A characteristic polynomial for two electrons on a hexagon

The bonds ⟨ij⟩ are 1–2, 1–6, 2–3, 3–4, 4–5, 5–6. An up and a down electron hop with amplitude −t, and have energy U on the same site and V on bonded sites. Enclose the lowest eigenvalue E₀ for
  (a) t = 1; U = 6; V = −1
  (b) t = 1; U = 2; V = −1
  (c) t = 1; U = 3; V = 2
  (d) t = 1; U = −2; V = 0

Bounds are rounded outwards (lower ones down, upper ones up). Percentages come from the rounded numbers as printed.

(a) Let ψ depend on the particles' sites, in the order named. No off-diagonal element is positive, so by Perron–Frobenius some ground state is nonnegative and has every symmetry. Up to the site permutations (1 2 3 4 5 6) and (1 3)(4 6), and exchanging the electrons, the amplitudes (with their weights) are ψ₁ on [1,1] (6), ψ₂ on [1,2] (12), ψ₃ on [1,3] (12), ψ₄ on [1,4] (6). The weight w counts the configurations that share an amplitude. H is symmetric for the squared norm Σ wψ², and ⟨H⟩ = Σ wψ(Hψ)/Σ wψ². On the amplitudes, H acts as
  (Hψ)₁ = 6ψ₁ − 4ψ₂
  (Hψ)₂ = −2ψ₁ − ψ₂ − 2ψ₃
  (Hψ)₃ = −2ψ₂ − 2ψ₄
  (Hψ)₄ = −4ψ₃
The sums of the principal minors, size by size, are 6 − 1 = 5; −14 − 4 − 8 = −26; −24 − 48 + 8 = −64; 112. So q(x) = det(x − H) = x⁴ − 5x³ − 26x² + 64x + 112.

Expand about a whole number just below the spectrum: q(−4 + u) = u⁴ − 21u³ + 130u² − 224u + 16. The roots u are real because H is Hermitian, and positive because the signs alternate. With cₖ the coefficient of uᵏ, Σ 1/u = −c₁/c₀ and Σ 1/u² = (c₁² − 2c₀c₂)/c₀², and each sum exceeds the term of the lowest root. Σ 1/u = 14 gives E₀ ≥ −3.9286 (Newton's step), and Σ 1/u² = (224² − 2·16·130)/16² gives E₀ ≥ −4 + 16/√46016 ≥ −3.9255. The quotient of the sums is a weighted mean of the roots, so E₀ ≤ −4 + 224·16/46016 ≤ −3.9221. The trial state ψ = (2, 5, 5, 5) has Hψ = (−8, −19, −20, −20) and ⟨H⟩ = (−96 − 1140 − 1200 − 600)/(24 + 300 + 300 + 150) = −506/129 ≤ −3.9224.

Hence −3.9255 ≤ E₀ ≤ −3.9224, a gap of 0.11% of the trial energy's depth below the best unsymmetrized configuration (at −1). Numerically (uncertified) E₀ ≈ −3.92538, so the upper bound has 96% of the slack.

(b) Now
  (Hψ)₁ = 2ψ₁ − 4ψ₂
  (Hψ)₂ = −2ψ₁ − ψ₂ − 2ψ₃
  (Hψ)₃ = −2ψ₂ − 2ψ₄
  (Hψ)₄ = −4ψ₃
The minors add to 2 − 1 = 1; −10 − 4 − 8 = −22; −8 − 16 + 8 = −16; 80. So q(x) = x⁴ − x³ − 22x² + 16x + 80.

Now q(−5 + u) = u⁴ − 21u³ + 143u² − 339u + 200. Σ 1/u = 339/200 gives E₀ ≥ −4.4101, and Σ 1/u² = (339² − 2·200·143)/200² gives E₀ ≥ −5 + 200/√57721 ≥ −4.1676. Their quotient gives E₀ ≤ −5 + 339·200/57721 ≤ −3.8253. The trial state ψ = (5, 8, 7, 7) has Hψ = (−22, −32, −30, −28) and ⟨H⟩ = (−660 − 3072 − 2520 − 1176)/(150 + 768 + 588 + 294) = −619/150 ≤ −4.1266.

Hence −4.1676 ≤ E₀ ≤ −4.1266, a gap of 1.3% of the trial energy's depth below the best unsymmetrized configuration (at −1). Numerically E₀ ≈ −4.1296, so the lower bound has 93% of the slack.

(c) Now
  (Hψ)₁ = 3ψ₁ − 4ψ₂
  (Hψ)₂ = −2ψ₁ + 2ψ₂ − 2ψ₃
  (Hψ)₃ = −2ψ₂ − 2ψ₄
  (Hψ)₄ = −4ψ₃
The minors add to 3 + 2 = 5; −2 − 4 − 8 = −14; −12 − 24 − 16 = −52; 16. So q(x) = x⁴ − 5x³ − 14x² + 52x + 16.

Now q(−4 + u) = u⁴ − 21u³ + 142u² − 332u + 160. Σ 1/u = 83/40 gives E₀ ≥ −3.5181, and Σ 1/u² = (332² − 2·160·142)/160² gives E₀ ≥ −4 + 160/√64784 ≥ −3.3714. Their quotient gives E₀ ≤ −4 + 332·160/64784 ≤ −3.1800. The trial state ψ = (2, 3, 6, 7) has Hψ = (−6, −10, −20, −24) and ⟨H⟩ = (−72 − 360 − 1440 − 1008)/(24 + 108 + 432 + 294) = −480/143 ≤ −3.3566.

Hence −3.3714 ≤ E₀ ≤ −3.3566, a gap of 0.44% of the trial energy's depth below the best unsymmetrized configuration (at 0). Numerically E₀ ≈ −3.3580, so the lower bound has 91% of the slack.

(d) Now
  (Hψ)₁ = −2ψ₁ − 4ψ₂
  (Hψ)₂ = −2ψ₁ − 2ψ₃
  (Hψ)₃ = −2ψ₂ − 2ψ₄
  (Hψ)₄ = −4ψ₃
The minors add to −2; −8 − 4 − 8 = −20; 8 + 16 = 24; 64. So q(x) = x⁴ + 2x³ − 20x² − 24x + 64.

Now q(−5 + u) = u⁴ − 18u³ + 100u² − 174u + 59. Σ 1/u = 174/59 gives E₀ ≥ −4.6610, and Σ 1/u² = (174² − 2·59·100)/59² gives E₀ ≥ −5 + 59/√18476 ≥ −4.5660. Their quotient gives E₀ ≤ −5 + 174·59/18476 ≤ −4.4443. The trial state ψ = (11, 7, 5, 4) has Hψ = (−50, −32, −22, −20) and ⟨H⟩ = (−3300 − 2688 − 1320 − 480)/(726 + 588 + 300 + 96) = −1298/285 ≤ −4.5543.

Hence −4.5660 ≤ E₀ ≤ −4.5543, a gap of 0.46% of the trial energy's depth below the best unsymmetrized configuration (at −2). Numerically E₀ ≈ −4.5568, so the lower bound has 79% of the slack.